Closed-form bounds for a 16-site piece of the square lattice in the Hubbard model

The sites, with one orbital each, lie on a square grid:

     1   2
 3   4   5   6   7
 8   9      10  11  12  13
            14      15  16

The 19 nearest-neighbour bonds are 1–2, 3–4–5–6–7, 8–9, 10–11–12–13, 15–16, 1–4, 2–5, 3–8, 4–9, 6–10, 7–11, 10–14, 12–15 and 13–16. The Hamiltonian is H = −t Σ hᵢⱼ + U Σ nᵢ↑nᵢ↓, where hᵢⱼ = Σσ (c†ᵢσ cⱼσ + h.c.) hops along a bond. Here t = 1 and U = 2.4, so energies are in units of t.

We bracket E₀, the lowest energy of this finite lattice model with 16 electrons, from the bond graph and its spectrum. Working figures are rounded, while bounds come from interval arithmetic.

Bounds are rounded outwards (lower ones down, upper ones up), and working figures to the nearest. Gaps and percentages come from the printed bounds.

The graph is bipartite, with the eight sites 1, 3, 5, 7, 9, 10, 12 and 16 on one sublattice and eight on the other, so by Lieb's theorem the ground state has spin 0. Its adjacency matrix A has four zero eigenvalues, and the others are ±x, where y = x² solves y⁶ − 19y⁵ + 133y⁴ − 421y³ + 596y² − 328y + 60 = 0. So x = 2.6064, 2.3463, 1.9304, 1.4346, 0.7004 and 0.6530. Dropping the repulsion gives E₀ ≥ −2Σx ≥ −19.343.

At half filling the repulsion equals 1.2Σ(nᵢ − 1)². Give each site all of its repulsion and half of each hop. Its d neighbours act as one orbital with hopping √d/2, so that star's lowest energy is 0.6 − √(0.36 + d). With one of degree 1, nine of degree 2, five of degree 3 and one of degree 4, E₀ ≥ −0.5662 − 9×0.9363 − 5×1.2331 − 1.4881 = −16.6465.

Langer and Mattis's bound splits H − 9.6 by spin, into two copies of Tσ + 0.6Σsᵢ(nᵢσ − ½), where Tσ is one spin's hopping and sᵢ = 2nᵢ,−σ − 1 = ±1 is conserved. With s the diagonal matrix of those signs, each is at least −½tr√(A² + 0.36 − 0.6(As + sA)). Changing sign on one sublattice reverses only the last term, so by concavity it can be dropped:
E₀ ≥ 9.6 − tr√(A² + 0.36) ≈ 9.6 − 2(2.6746 + 2.4218 + 2.0215 + 1.5550 + 0.9223 + 0.8868) − 4×0.6 = −13.7640, and the certified bound is E₀ ≥ −13.764.

Counting closed walks avoids the eigenvalues. From tr A² = 38, Jensen's inequality gives E₀ ≥ 9.6 − 16√(19/8 + 0.36) ≥ −16.861. The graph has 19 bonds, 30 two-bond paths, 46 three-bond paths, nine three-armed stars, four 4-cycles and nine tailed 4-cycles, so tr A⁴ = 2×19 + 4×30 + 8×4 = 190 and tr A⁶ = 2×19 + 12×30 + 6×46 + 12×9 + 48×4 + 12×9 = 1082. The Gauss rule with these moments of y = x² has nodes at the roots of 133y² − 841y + 418, 0.5438 and 5.7795, with weights 10.4040 and 5.5960. It can only overestimate √(y + 0.36), whose fourth derivative is negative, so E₀ ≥ −14.157, which recovers 87% of the 3.097 that Jensen lost.

For upper bounds, let the two spins fill the negative levels of −A with opposite staggered potentials ±Δ. At Δ = 0.7, with ω = √(x² + Δ²), each eigenvalue ±x contributes −x²/ω to the hopping energy and Δ/ω to the total staggered moment.

x | eigenvalues | ω | x²/ω | Δ/ω
2.6064 | 2 | 2.6988 | 2.5172 | 0.2594
2.3463 | 2 | 2.4485 | 2.2484 | 0.2859
1.9304 | 2 | 2.0534 | 1.8148 | 0.3409
1.4346 | 2 | 1.5963 | 1.2893 | 0.4385
0.7004 | 2 | 0.9902 | 0.4954 | 0.7069
0.6530 | 2 | 0.9573 | 0.4454 | 0.7312
0.0000 | 4 | 0.7000 | 0.0000 | 1.0000

The hopping energy is −17.6210, and the moment per site is m = 0.59535. Each site's double occupancy is (1 − mᵢ²)/4, and uneven moments only lower the total, so this spin-density wave's repulsion is at most 9.6(1 − m²) ≈ 6.1974, and E₀ ≤ −11.423. A self-consistent unrestricted determinant reaches −11.482, with |n↑ − n↓| = 0.69 (3, 9, 13, 15), 0.65 (14), 0.64 (2, 8), 0.63 (1, 7, 16), 0.51 (4, 12), 0.50 (5), 0.46 (6, 11) and 0.45 (10) on the sites in brackets.

A product of singlets puts the two-electron ground state on 1–2, 3–8, 4–9, 5–6, 7–11, 10–14, 12–15 and 13–16 (1.2 − √5.44 = −1.1324 each). The other 11 bonds average to zero, so E₀ ≤ −9.059.

With the unrestricted determinant, −13.764 ≤ E₀ ≤ −11.482, a gap of 20% of that state's binding energy from separate sites. Redoing the closed-form constructions at other U gives:

U | E₀ ≥ | ≤ spin-density wave | ≤ product of singlets | gap to the best of these
0.5 | −17.920 | −17.487 | −14.124 | 2.5%
1 | −16.648 | −15.702 | −12.492 | 6.0%
2 | −14.499 | −12.501 | −9.888 | 16%
4 | −11.361 | −8.220 | −6.627 | 38%
8 | −7.665 | −4.564 | −3.777 | 68%
16 | −4.433 | −2.350 | −1.969 | 89%